Pairing of 42 active spin-½ atoms in shells of a 2:1 oblate trap: quasi-spin bounds

The model keeps six levels at ε = 0, 1, 2, 3, 4, 5 (in model units), with room for Ω = 1, 2, 4, 6, 9, 12 time-reversed pairs. All 42 spin-½ atoms are paired (seniority 0). With p_j pairs in level j, and S₊ = Σ S_j₊ creating a pair in any state,
H = 2 p₂ + 4 p₃ + 6 p₄ + 8 p₅ + 10 p₆ − G S₊S₋, G = 0.8.
Bound the lowest energy E in this sector.

Bounds are rounded outwards (lower ones down, upper ones up), and the terms that go into them to the safe side. Gaps come from the printed numbers, unless stated otherwise.

The levels are quasi-spins 1/2, 1, 2, 3, 9/2, 6, with S_j₊S_j₋ = p_j(Ω_j − p_j + 1). The Fermi sea p = (1, 2, 4, 6, 8, 0) gives E ≤ 120 − 0.8·(1·1 + 2·1 + 4·1 + 6·1 + 8·2) = 96.8. The total quasi-spin is ≤ 17, so its Casimir gives S₊S₋ ≤ 21·14 = 294 and E ≥ 120 − 0.8·294 = −115.2. The state φ that attains 294 fills each level to 21/34, and has energy (21/34)·248 − 235.2 ≤ −82.0.

Pair vibrations (RPA). Close the lowest five levels, with 22 pairs and energy 128. Let b = S_j₋/√Ω_j above and S_j₊/√Ω_j below. Then b†b is at most the number of excitations and [b, b†] ≤ 1, so Bogoliubov's sum of squares for true bosons, if stable, still bounds H from below. Give the bosons the coupling 0.041, and bound the other 0.759 of G by the Casimir. The modes solve
1/z + 2/(z − 2) + 4/(z − 4) + 6/(z − 6) + 9/(z − 8) + 12/(10 − z) = 1/0.041.
At z = 8.85 the left side is at most 0.12 + 0.30 + 0.83 + 2.11 + 10.59 + 10.44 < 1/0.041, so this chemical potential is stable, and the roots below that are ≤ 0.04, 2.08, 4.15, 6.26 and 8.85. Their shifts from the closed levels give the zero-point energy, and the missing pair counts at the chemical potential, so E ≥ 128 − 8.85 − (0.04 − 0) − (2.08 − 2) − (4.15 − 4) − (6.26 − 6) − (8.85 − 8) − 0.759·294 ≥ −105.4.

Schur complement. The state φ draws 21 of 34 places without replacement, so its energy variance is (21·13/33)·[2064/34 − (248/34)²] ≤ 62.06. Orthogonal to φ the quasi-spin is ≤ 16, so S₊S₋ ≤ 20·13 and H ≥ 120 − 0.8·260 = −88. With φ's energy rounded down, the lower root of (−82.03 − E)(−88 − E) = 62.06 gives E ≥ −93.5.

Two-level pieces. Write H as a sum of five pieces, each with one step of the spectrum and a share of G, so that E is at least the sum of their minima. With q pairs above level k, a piece is tridiagonal in q, for two quasi-spins that Perron–Frobenius makes maximal.
k | piece | quasi-spins | q | lowest ≥
1 | 2 q − 0.048 S₊S₋ | 1/2, 33/2 | 20 to 21 | 26.27
2 | 2 q − 0.112 S₊S₋ | 3/2, 31/2 | 18 to 21 | 4.76
3 | 2 q − 0.176 S₊S₋ | 7/2, 27/2 | 14 to 21 | −19.25
4 | 2 q − 0.224 S₊S₋ | 13/2, 21/2 | 8 to 21 | −40.93
5 | 2 q − 0.24 S₊S₋ | 11, 6 | 0 to 12 | −56.68
Piece 1 has diagonal (26.512, 28.896) and off-diagonal −0.048·(√273). Shifted by −26.27, its pivots are 0.242, 0.027 > 0.
Piece 2 has diagonal (7.44, 9.888, 12.784, 16.128) and off-diagonal −0.112·(√741, √960, √693). Shifted by −4.76, its pivots are 2.68, 1.66, 0.768, 0.052 > 0.
Piece 3 has diagonal (−7.728, −6.432, −4.432, −1.728, 1.68, 5.792, 10.608, 16.128) and off-diagonal −0.176·(√1365, 48, √2805, √2880, √2565, √1920, √1029). Shifted by 19.25, its pivots are 11.5, 9.15, 7.02, 5.14, 3.57, 2.79, 8.53, 32 > 0.
Summing all five, E ≥ −85.83.

Barta. No off-diagonal element of H is positive, so E is at least the least local energy Hψ/ψ of any ψ > 0. With the amplitude Π x_j^p_j on each placement of the 21 pairs, Hψ/ψ = Σ 2ε_j p_j − G[21 + (Σ p_j/x_j)(Σ (Ω_j − p_j) x_j)]. For x = 1, 0.9415, 0.8848, 0.8249, 0.7681, 0.7102, the five lowest of the 1,525 fillings p and the highest are
(1, 2, 4, 2, 0, 12): 152 − 0.8·(21 + 26.9663·10.2125) ≥ −85.12
(1, 2, 0, 0, 6, 12): 172 − 0.8·(21 + 27.833·10.7929) ≥ −85.12
(1, 0, 0, 0, 8, 12): 184 − 0.8·(21 + 28.312·11.1397) ≥ −85.11
(0, 0, 0, 0, 9, 12): 192 − 0.8·(21 + 28.614·11.3716) ≥ −85.11
(1, 2, 4, 6, 0, 8): 136 − 0.8·(21 + 26.1832·9.7537) ≥ −85.11
(0, 0, 3, 6, 9, 3): 150 − 0.8·(21 + 26.606·10.1596) ≥ −83.05
So E ≥ −85.12.

The projected BCS state (S₁₊ + 0.93 S₂₊ + 0.87 S₃₊ + 0.81 S₄₊ + 0.75 S₅₊ + 0.7 S₆₊)²¹|0⟩/21! has a squared norm of about 19759, the t²¹ coefficient of (1 + t) (1 + 0.8649 t)² (1 + 0.7569 t)⁴ (1 + 0.6561 t)⁶ (1 + 0.5625 t)⁹ (1 + 0.49 t)¹². It has ⟨p⟩ ≈ 0.735, 1.41, 2.70, 3.86, 5.45, 6.85 and, from unrounded values, Σ 2ε_j⟨p_j⟩ ≤ 148.8453 and ⟨S₊S₋⟩ ≥ 291.3634, so E ≤ 148.8453 − 0.8·291.3634 ≤ −84.245. Barta's least and greatest local energies Hψ/ψ for a converged ψ > 0 (1,525 components, 50 ms) give −84.247 ≤ E ≤ −84.246, with ⟨p⟩ ≈ 0.734, 1.41, 2.70, 3.85, 5.46, 6.83. That upper bound is a gain of 181.046 on the sea, of which this projected state misses 0.00055%.

The column G = 0.8 gives the gap from each lower bound above to −84.246, as a share of that gain. The other two use their own gains, and retuned, unrounded bounds.
method | G = 0.2 | G = 0.8 | G = 3.2 | time
Casimir | 91% | 17% | 4.0% | <1 ms
bosons | 55% | 12% | 2.8% | 0.2 s
Schur | 74% | 5.1% | 0.030% | <1 ms
two-level pieces | 12% | 0.87% | 0.053% | 0.1 s
Barta | 8.2% | 0.48% | 0.029% | 50 ms